Blume–Emery–Griffiths model on the hyperkagome lattice, with J₁, K₁, h and D

The infinite hyperkagome lattice has sites (1,−1,−1), (2,0,−1), (−1,1,−1), (1,0,0), (0,1,0), (−1,2,0), (−1,−1,1), (0,0,1), (2,2,1), (0,−1,2), (2,1,2), (1,2,2), repeated with periods (4,0,0), (0,4,0) and (0,0,4), with metric R² = x² + y² + z². Each site has a spin S = 0 or ±1, and H = Σ J SᵢSⱼ + Σ K Sᵢ²Sⱼ² + Σ D Sᵢ² − Σ h Sᵢ, counting each pair once, with couplings labelled by symmetry class.

class | R² | example | pairs per site
1 | 2 | (1,0,0) to (0,1,0) | 2

Bound the ground-state energy per site, E₀, for (J₁, K₁, h, D) = (6, 4, 5, 8), (3, −1, 6, 2), (3, 3, 2, 1) and (−5, −1, 1, 4).

With spatial averages M = ⟨S⟩, Q = ⟨S²⟩, C = ⟨SᵢSⱼ⟩ and X = ⟨Sᵢ²Sⱼ²⟩, the energy per site is E = 2J₁C₁ + 2K₁X₁ − hM + DQ. An inequality that holds in every state of a small cluster can be averaged over all the cluster's symmetry images. That makes it a linear constraint on these moments in any configuration, periodic or not. Below, a, b, c, … are the values on a cluster's sites, in order, and brackets give the classes of their pairs. Each step adds a constraint that the last optimum violates, and minimizes E again. The steps were picked from a wider search, with the final certificate known.

For (6, 4, 5, 8), E = −5M + 8Q + 12C₁ + 8X₁. Term by term, E ≥ −17 at the moments (M, Q, C₁, X₁) = (1, 0, −1, 0).
On the site a (1,0,0), the integer N = a has ⟨N⟩ = M and ⟨N²⟩ = Q, so N(N−1) ≥ 0 gives L₁ = −M + Q ≥ 0. It was −1 at the last optimum; now linear programming gives E ≥ −12 at (0, 0, −1, 0).
On (1,0,0), (0,1,0) [in class 1], (a+b)(a+b−1) ≥ 0 gives L₂ = −M + Q + C₁ ≥ 0. It was −1; now E ≥ −7 at (−1, 0, −1, 0).
On the sites of L₂, (a+b)(a+b+1) ≥ 0 gives L₃ = M + Q + C₁ ≥ 0. It was −2; now E ≥ −4 at (0, 1, −1, 0).
On the sites of L₂, ab + a²b² ≥ 0 in all 3² states, so L₄ = C₁ + X₁ ≥ 0. It was −1; now E ≥ 0 at (0, 0, 0, 0).
The certificate is E = (13/2)L₂ + (3/2)L₃ + 4L₄ + 4X₁, in which no term is negative. From above, a search of periodic cells suggests S = 0 everywhere. Per cell SᵢSⱼ sums to 0 over 24 pairs, which matches the optimum, so E₀ = 0.
Relative to the ordering energy (a uniformly random configuration’s energy minus this one’s), 80/9, the gap went 191%, 135%, 79%, 45%, 0, and dropping one constraint reopens it to 28% (L₂) or 45% (L₄). Dropping just L₃ costs nothing. For general couplings the multipliers are (h + D)/2 on L₂, (D − h)/2 on L₃, 2J₁ − D on L₄ and 2K₁ + D − 2J₁ on X₁. Varying h alone, the proof holds for −8 ≤ h ≤ 8. Above 8 the structure is beaten by S = +1 where x − z ≡ 3 mod 4; otherwise S = 0 (12-site cell), with moments (1/3, 1/3, 0, 0).

For (3, −1, 6, 2), E = −6M + 2Q + 6C₁ − 2X₁. With L₁ to L₄, E ≥ −6 at (1, 1, 0, 1).
On the sites of L₂, −a − b + a² + b² + ab − a²b² ≥ 0 in all 3² states, so L₅ = −2M + 2Q + C₁ − X₁ ≥ 0. It was −1, but (0, 1, −1, 1) still reaches −6.
On the equilateral triangle a (1,0,0), b (0,1,0), c (0,0,1) [all pairs in class 1], (a+b+c)(a+b+c−1) ≥ 0 gives L₆ = −M + Q + 2C₁ ≥ 0. It was −1; now E ≥ −4 at (1, 1, 0, 0).
The certificate is E + 4 = 2L₅ + 2L₆ + 4(1 − Q). Take S = −1 where x + y ≡ 0 mod 4; otherwise S = +1 (12-site cell). Per cell SᵢSⱼ sums to −8 over 24 pairs, and the moments are (1/3, 1, −1/3, 1), so E₀ = −4.
Relative to the ordering energy, 4/9 + 4 = 40/9, the gap went 45%, 45%, 0, and dropping one constraint reopens it to 45% (L₅) or 45% (L₆).

For (3, 3, 2, 1), E = −2M + Q + 6C₁ + 6X₁. With L₁ to L₆, E ≥ −1 at (1, 1, 0, 0).
On the sites of L₂, −a² − b² + a²b² ≥ −1 in all 3² states, so L₇ = 1 − 2Q + X₁ ≥ 0. It was −1; now E ≥ −1/2 at (1/2, 1/2, 0, 0).
On the sites of L₆, (a+b+c−1)(a+b+c−2) ≥ 0 gives L₈ = 2 − 9M + 3Q + 6C₁ ≥ 0. It was −1; now E ≥ −1/3 at (1/3, 1/3, 0, 0).
The certificate is E + 1/3 = 4L₄ + (1/2)L₆ + (1/6)L₈ + 2X₁. Take S = +1 where x − z ≡ 3 mod 4; otherwise S = 0 (12-site cell). Per cell SᵢSⱼ sums to 0 over 24 pairs, which matches the optimum, so E₀ = −1/3.
Relative to the ordering energy, 10/3 + 1/3 = 11/3, the gap went 18%, 4.5%, 0, and dropping one constraint reopens it to 23% (L₄) or 4.5% (L₈). Dropping just L₆ costs nothing. As Q = 1/3 − 2L₄ + (3/2)L₆ − (1/6)L₈ + 2X₁, any configuration within ε of E₀ has 1/3 − ε ≤ Q ≤ 1/3 + 3ε.

For (−5, −1, 1, 4), E = −M + 4Q − 10C₁ − 2X₁. With L₁ to L₈, E ≥ −12 at (0, 0, 1, 1).
On the sites of L₂, (b−a)(b−a−1) ≥ 0 gives L₉ = Q − C₁ ≥ 0. It was −1; now E ≥ −9 at (1, 1, 1, 1).
The certificate is E + 9 = L₁ + 3L₉ + 7(1 − C₁) + 2(1 − X₁). Take S = +1 everywhere. Per cell SᵢSⱼ sums to 24 over 24 pairs, which matches the optimum, so E₀ = −9.
Relative to the ordering energy, 16/9 + 9 = 97/9, the gap went 28%, 0, and dropping one constraint reopens it to 28% (L₉). Dropping just L₁ costs nothing. For general couplings the multipliers are h on L₁, D − h on L₉, h − 2J₁ − D on (1 − C₁) and −2K₁ on (1 − X₁). Varying K₁ alone, the proof holds for K₁ ≤ 0.

The searches whose results were kept took 0.2 s.